One qubit and three modes with tilted, longitudinal and anisotropic coupling

With Pauli matrices X, Y, Z and untruncated oscillators a, b and c, in units of a's quantum,
H = 0.5Z + a†a + 1.5b†b + 0.5c†c + (0.5X + 0.25Z)(a + a†) + 0.4Z(b + b†) + [(0.6X − 0.3iY)c† + h.c.].
Bound the ground energy E from below, by sums of squares and by constraints on the ground state's moments.

Bounds are rounded outwards (lower ones down, upper ones up). Gaps and percentages come from the printed numbers, unless stated otherwise.

H is real. A Ritz state with up to 14 quanta gives E ≤ −1.16285631, which is S ≈ 0.663 below the uncoupled level at −0.500. Dropping the squares A†A with A = 0.5X + 0.25Z + a, 1.5A†A with A = (4/15)Z + b and 0.5A†A with A = 1.2X − 0.6iY + c leaves −1583/1200 − 0.22Z, so E ≥ −1.5392, a gap of 0.57 S.

Any other squares A†A may be dropped too, if what remains acts on the qubit alone. Letting A combine a, a†, b, b†, c, c† and qubit operators of the same symmetry gives −1.3609, closing 47% of that gap. Further terms in A, the best pair first, with the runners-up in brackets:
Zc and Zc†: −1.2533, 76% closed (in their place, the pair with iYc would reach about −1.2617 and that with iYb −1.2870).
iYb and iYb†: −1.1937, 92% closed (in their place, the pair with iYc would reach about −1.1954 and that with Xb −1.2000).
iYc and iYc†: −1.1795, 96% closed (in their place, the pair with iYa would reach about −1.1831 and that with Xa −1.1861).
Xa and Xa†: −1.1746, 97% closed (in their place, the pair with Za would reach about −1.1749 and that with Xc −1.1765).
Za and Za†: −1.1701, 98% closed (in their place, the pair with iYa would reach about −1.1712 and that with Xb −1.1719).

Pruned and rounded, such a certificate is H = R + Σ Qᵢⱼvᵢ†vⱼ, with Q positive semidefinite and given by its lower triangle:
v = (X, iY, Z, a, c, c†, iYb, iYb†, Zc, Zc†),
Q = [0.994; −0.228, 0.097; 0.125, 0, 0.065; 0.5, 0, 0.25, 1; 0.476, −0.141, 0, 0, 0.363; 0.099, −0.038, 0, 0, 0.039, 0.027; −0.278, −0.043, 0, 0, −0.016, −0.081, 1.476; −0.122, 0.043, 0, 0, −0.081, −0.016, 0, 0.024; −0.107, 0.065, 0, 0, −0.022, −0.04, 0.017, 0.022, 0.087; 0.09, −0.04, 0, 0, 0.04, 0.022, −0.022, −0.017, −0.039, 0.023].
Expanding reproduces H's terms with oscillators, for example:
Xa: 0.5
Za: 0.25
Zb: 0.278 + 0.122 = 0.4
Xc: 0.476 + 0.099 + 0.065 − 0.04 = 0.6
iYc: 0.107 + 0.09 + 0.141 − 0.038 = 0.3
a†a: 1
b†b: 1.476 + 0.024 = 1.5
c†c: 0.363 + 0.027 + 0.087 + 0.023 = 0.5
b: −0.043 + 0.043 = 0
c²: 0.039 − 0.039 = 0
What remains is R = −1.23, so E ≥ −1.23. This short version closes 82% of the first gap.

Allowing every A that is linear in the oscillators is the same as minimizing ⟨H⟩ over moments of degree 2 with all ⟨A†A⟩ ≥ 0, and gives −1.1685. An eigenstate also has ⟨[H, O]⟩ = 0, which that optimum violates. Of the most violated cases, these four gain most, with shares from unrounded bounds:
[H, Xc] = −0.6 − 0.3Z − 0.5Xc + iYc + 0.5i(Yac + Ya†c) + 0.8i(Ybc + Yb†c) + 0.6(Zc² − Zc†c) has the mean 0.049. Imposed alone, it closes 19% of what is left.
[H, Xa] = −0.5 + 0.25iY − Xa + iYa + 0.5i(Ya² + Ya†a) + 0.8i(Yab + Yb†a) + 0.6(Zac − Zc†a) has the mean 0.028. Imposed alone, it closes 6.5% of what is left.
[H, Zc] = 0.3X − 0.6iY − 0.5Zc − i(Yac + Ya†c) − 0.6(Xc² − Xc†c) − 1.2i(Yc² + Yc†c) has the mean −0.036. Imposed alone, it closes 5.4% of what is left.
[H, iYc] = −0.3 − 0.6Z + Xc − 0.5iYc + 0.5(Xac + Xa†c) − Zac − Za†c + 0.8(Xbc + Xb†c) − 1.2(Zc² + Zc†c) has the mean −0.050. Imposed alone, it closes 1.5% of what is left.
A ground state has ⟨O†[H, O]⟩ ≥ 0 as well, since O cannot lower its energy. The cases that limit the fourth moments are
O = a²: ⟨Xa†²a + 0.5Za†²a + 2a†²a²⟩ ≤ 0.
O = ab: ⟨0.4Za†b†a + 0.5Xa†b†b + 0.25Za†b†b + 2.5a†b†ab⟩ ≤ 0.
O = ac: ⟨0.6Xa†c†a − 0.3iYa†c†a + 0.5Xa†c†c + 0.25Za†c†c + 1.5a†c†ac⟩ ≤ 0.
O = b²: ⟨0.8Zb†²b + 3b†²b²⟩ ≤ 0.
O = bc: ⟨0.6Xb†c†b − 0.3iYb†c†b + 0.4Zb†c†c + 2b†c†bc⟩ ≤ 0.
O = c²: ⟨1.2Xc†²c − 0.6iYc†²c + c†²c²⟩ ≤ 0.

In the table O runs over the products whose commutator fits the degree, and ⟨Oᵢ†[H, Oⱼ]⟩ is a positive matrix.
constraints | moments | lower bound | gap/S | time
degree 2: squares | 59 | −1.1685 | 0.0085 | 10 ms
and [H, O] | 59 | −1.1652 | 0.0035 | 20 ms
and O†[H, O] | 59 | −1.1652 | 0.0035 | 20 ms
degree 4: squares alone | 429 | −1.1685 | 0.0085 | 0.3 s
and O†[H, O] for O = a², ab, ac, b², bc, c² | 429 | −1.16351 | 9.9e-4 | 0.2 s
and [H, O] | 429 | −1.162917 | 9.2e-5 | 0.3 s
and O†[H, O] | 429 | −1.16285724 | 1.4e-6 | 0.5 s
Squares of degree 4 alone gain nothing, as their quartic terms cannot cancel. The solver's residuals are bounded with the ground state's ‖aᵏψ‖ ≤ 0.75ᵏ, ‖bᵏψ‖ ≤ (4/15)ᵏ and ‖cᵏψ‖ ≤ 1.8ᵏ, which follow from taking those powers for O. Maximizing ⟨H⟩ under the last row's constraints gives E ≤ −1.133 with no trial state.

With ⟨H⟩ held below the Ritz bound, the sixth row encloses these moments of the equal mixture of ground states:
moment | first row's optimum (uncertified) | proved
⟨Z⟩ | −0.324 | [−0.384, −0.378]
⟨Xa⟩ | −0.495 | [−0.4970, −0.4959]
⟨Za⟩ | −0.209 | [−0.225, −0.222]
⟨Zb⟩ | −0.109 | [−0.1102, −0.1095]
⟨Xc⟩ | −1.006 | [−0.9821, −0.9813]
⟨iYc⟩ | −0.082 | [−0.034, −0.028]
⟨a²⟩ | 0.300 | [0.3036, 0.3046]
⟨a†a⟩ | 0.295 | [0.301, 0.303]
⟨b†b⟩ | 0.017 | [0.0172, 0.0175]